A particle in a heptomino

A B C
D · ·
E F G

A to G are unit squares. Bound the lowest eigenvalue λ of the continuum −∇² in the lettered region, with ψ = 0 on its walls. How much does λ rise when one square is removed?

Bounds, including those on each rise, are rounded outwards (lower ones down, upper ones up). Gaps and rises come from the printed bounds.

Enlarging the region lowers λ, so the enclosing 3×3 box gives λ ≥ π²(1/9 + 1/9) ≥ 2.193. Rounding it into a disc of the same area 7 also lowers it (Faber–Krahn), so λ ≥ 2.4048²π/7 ≥ 2.595. Along a wall-to-wall chord of length ℓ, the kinetic energy is at least π²/ℓ² per unit probability. Summed over the axis-parallel chords through a point, 1/ℓ² is 1/9 + 1/9 = 2/9 in A and E; 1/9 + 1 = 10/9 in B, C, D, F and G. So λ ≥ 2π²/9 ≥ 2.193.

The inscribed 3×1 rectangle ABC gives λ ≤ 10π²/9 ≤ 10.97. A better trial state mixes the normalized ground states of three rectangles, each extended by zero: u₁ on ABC (3×1, level 10.97), u₂ on ADE (1×3, level 10.97) and u₃ on EFG (3×1, level 10.97). Where they overlap, (∫uᵢuⱼ, ∫∇uᵢ·∇uⱼ) is (0.128, 0.282) for u₁u₂ and u₂u₃. These are rounded to the safe side, and ψ = 7u₁ + 10u₂ + 7u₃ has ∫ψ² ≥ 233.84 and ∫|∇ψ|² ≤ 2251.02, so λ ≤ 9.627.

Hersch's method gives each shared edge its own number p, and adds p∫ψ² over that edge to the energy on one side and −p∫ψ² on the other, which changes nothing in total. Each square then separates into intervals with these Robin coefficients at their ends (∞ at walls), and λ is at least the lowest square's level. The table gives each interval's two coefficients and its ground state, with rounded constants and coordinates measured within the square, and adds up the exact levels, each rounded down.

square | x ends: ground state | y ends: ground state | level ≥
A | (∞, 1.3): sin(2.12x) | (0.7, ∞): sin(1.92(1−y)) | 4.49 + 3.68 = 8.17
B | (−1.3, 1.5): sinh(1.28(1−x) + 1.3) | (∞, ∞): sin(πy) | −1.66 + 9.86 = 8.20
C | (−1.5, ∞): sinh(1.29(1−x)) | (∞, ∞): sin(πy) | −1.66 + 9.86 = 8.20
D | (∞, ∞): sin(πx) | (−0.7, −0.7): cosh(1.26y − 0.63) | 9.86 − 1.58 = 8.28
E | (∞, 1.3): sin(2.12x) | (∞, 0.7): sin(1.92y) | 4.49 + 3.68 = 8.17
F | (−1.3, 1.5): sinh(1.28(1−x) + 1.3) | (∞, ∞): sin(πy) | −1.66 + 9.86 = 8.20
G | (−1.5, ∞): sinh(1.29(1−x)) | (∞, ∞): sin(πy) | −1.66 + 9.86 = 8.20

Hence λ ≥ 8.17, set by A and E. Subdividing tightens this. Each row below uses the optimal p on its grid for the lower bound, and Rayleigh–Ritz with piecewise biquadratic functions for the upper one. Graded parts grow as 1:3:5:… from both ends.

parts per side | numbers p | functions | lower | upper | gap/upper | time
1 | 6 | 13 | 8.22 | 9.17 | 10% | 7 ms
2 equal | 40 | 81 | 8.43 | 9.02 | 6.5% | 10 ms
4 equal | 192 | 385 | 8.67 | 8.94 | 3.0% | 20 ms
8 equal | 832 | 1665 | 8.80 | 8.93 | 1.5% | 50 ms
8 graded | 832 | 1665 | 8.854 | 8.912 | 0.65% | 50 ms
16 graded | 3456 | 6913 | 8.892 | 8.910 | 0.20% | 0.3 s

The certificate's 8.17 closes 88% of the gap between Faber–Krahn's 2.595 and the upper bound 8.910.

Removing a square can only raise λ. The same method encloses the new level, here for four of the squares, beside the (uncertified) probability that it held before. Rises are measured from [8.892, 8.910].

removed | probability | lower | upper | rise
A, which cuts off BC | 26% | 9.380 | 9.407 | 5.2% to 5.8%
B, which cuts off C | 9.7% | 9.207 | 9.233 | 3.3% to 3.9%
C | 0.7% | 8.939 | 8.968 | 0.32% to 0.86%
D, which cuts off ABC | 27% | 10.96 | 10.97 | 23% to 24%